A ring of 23 squares around 1/10 of a flux quantum

· · · · A B · ·
· · · C D E · ·
F G H I J K L M
N O ○ ○ ○ P Q ·
· R S T U V W ·

A flux f = 1/10 threads the hole ○, and the lettered unit squares are field-free, with Neumann walls. Bound the lowest eigenvalue λ₁ of the continuum magnetic Laplacian.

Bounds, including those on the difference between two levels, are rounded outwards (lower ones down, upper ones up). Gaps and that difference come from the printed bounds.

For an upper bound, let ψ have constant modulus, and let its phase change only across the strips from the hole to the outside: H, S, T and U of length 1; CI, NO and PQ of length 2; ADJ of length 3. They add like resistors, to Σ1/length = 35/6, so λ₁ ≤ (π/5)²/(23×35/6) ≤ 0.00295.

From below, split ψ into its means on the squares and a remainder, which costs at least π². That gives 1/λ₁ ≤ 1/a + 1/π², where a is the lowest level of the squares' graph Laplacian, with the phase π/5 on RS. Less 0.00164, that matrix has these Gaussian pivots:

square | neighbours | diagonal | pivot
A | B D | 1.99836 | 1.998
B | A E | 1.99836 | 1.498
C | D I | 1.99836 | 1.998
D | A C E J | 3.99836 | 2.830
E | B D K | 2.99836 | 1.702
F | G N | 1.99836 | 1.998
G | F H O | 2.99836 | 2.498
H | G I | 1.99836 | 1.598
I | C H J | 2.99836 | 1.751
J | D I K | 2.99836 | 1.633
K | E J L P | 3.99836 | 2.242
L | K M Q | 2.99836 | 2.552
M | L | 0.99836 | 0.607
N | F O | 1.99836 | 1.355
O | G N R | 2.99836 | 1.205
P | K Q V | 2.99836 | 2.405
Q | L P W | 2.99836 | 1.649
R | O S | 1.99836 | 1.153
S | R T | 1.99836 | 1.131
T | S U | 1.99836 | 1.114
U | T V | 1.99836 | 1.101
V | P U W | 2.99836 | 1.386
W | Q V | 1.99836 | 0.00012

All 23 are positive, so a > 0.00164 and λ₁ ≥ 0.00163. On Crouzeix–Raviart triangles of diameter h:

h | edges | Liu's bound | linear Ritz | gap/Ritz | time
1 | 155 | 0.00176 | 0.00214 | 18% | 10 ms
1/2 | 586 | 0.00186 | 0.00202 | 7.9% | 30 ms
1/4 | 2276 | 0.001909 | 0.001969 | 3.0% | 50 ms
1/8 | 8968 | 0.001927 | 0.001951 | 1.2% | 0.2 s

Given Liu's bound on a higher level, Lehmann–Goerisch with quartic elements encloses two.

f | graph bound | given | λ₁ | λ₂ | strips' bound
1/12 | 0.00113 | λ₃ ≥ 0.268 | 0.001348 to 0.001349 | 0.1447 to 0.1448 | π²/4830 ≤ 0.00205
1/10 | 0.00163 | λ₃ ≥ 0.27 | 0.001938 to 0.001939 | 0.1423 to 0.1424 | 6π²/20125 ≤ 0.00295
1/6 | 0.00452 | λ₃ ≥ 0.284 | 0.005338 to 0.005340 | 0.1302 to 0.1304 | 2π²/2415 ≤ 0.00818
1/4 | 0.00997 | λ₃ ≥ 0.304 | 0.01177 to 0.01178 | 0.1125 to 0.1126 | 3π²/1610 ≤ 0.0184
1/3 | 0.0170 | λ₃ ≥ 0.323 | 0.02015 to 0.02016 | 0.09474 to 0.09475 | 8π²/2415 ≤ 0.0327
5/12 | 0.0244 | λ₃ ≥ 0.337 | 0.02900 to 0.02901 | 0.07987 to 0.07988 | 5π²/966 ≤ 0.0511
1/2 | 0.0284 | λ₃ ≥ 0.343 | 0.03363 to 0.03364 | 0.07317 to 0.07318 | 6π²/805 ≤ 0.0736

At f = 1/2 they avoid crossing by 0.0395 to 0.0396, and the lower quartic state has these probabilities, in percent and uncertified:

   ·    ·    ·    ·  7.2  7.3    ·    ·
   ·    ·    ·  6.1  6.7  7.0    ·    ·
 1.7  2.1  3.6  5.4  6.2  6.4  6.6  6.9
 1.3  1.1    ○    ○    ○  5.5  5.9    ·
   ·  0.3 <0.1  0.7  2.3  4.4  5.3    ·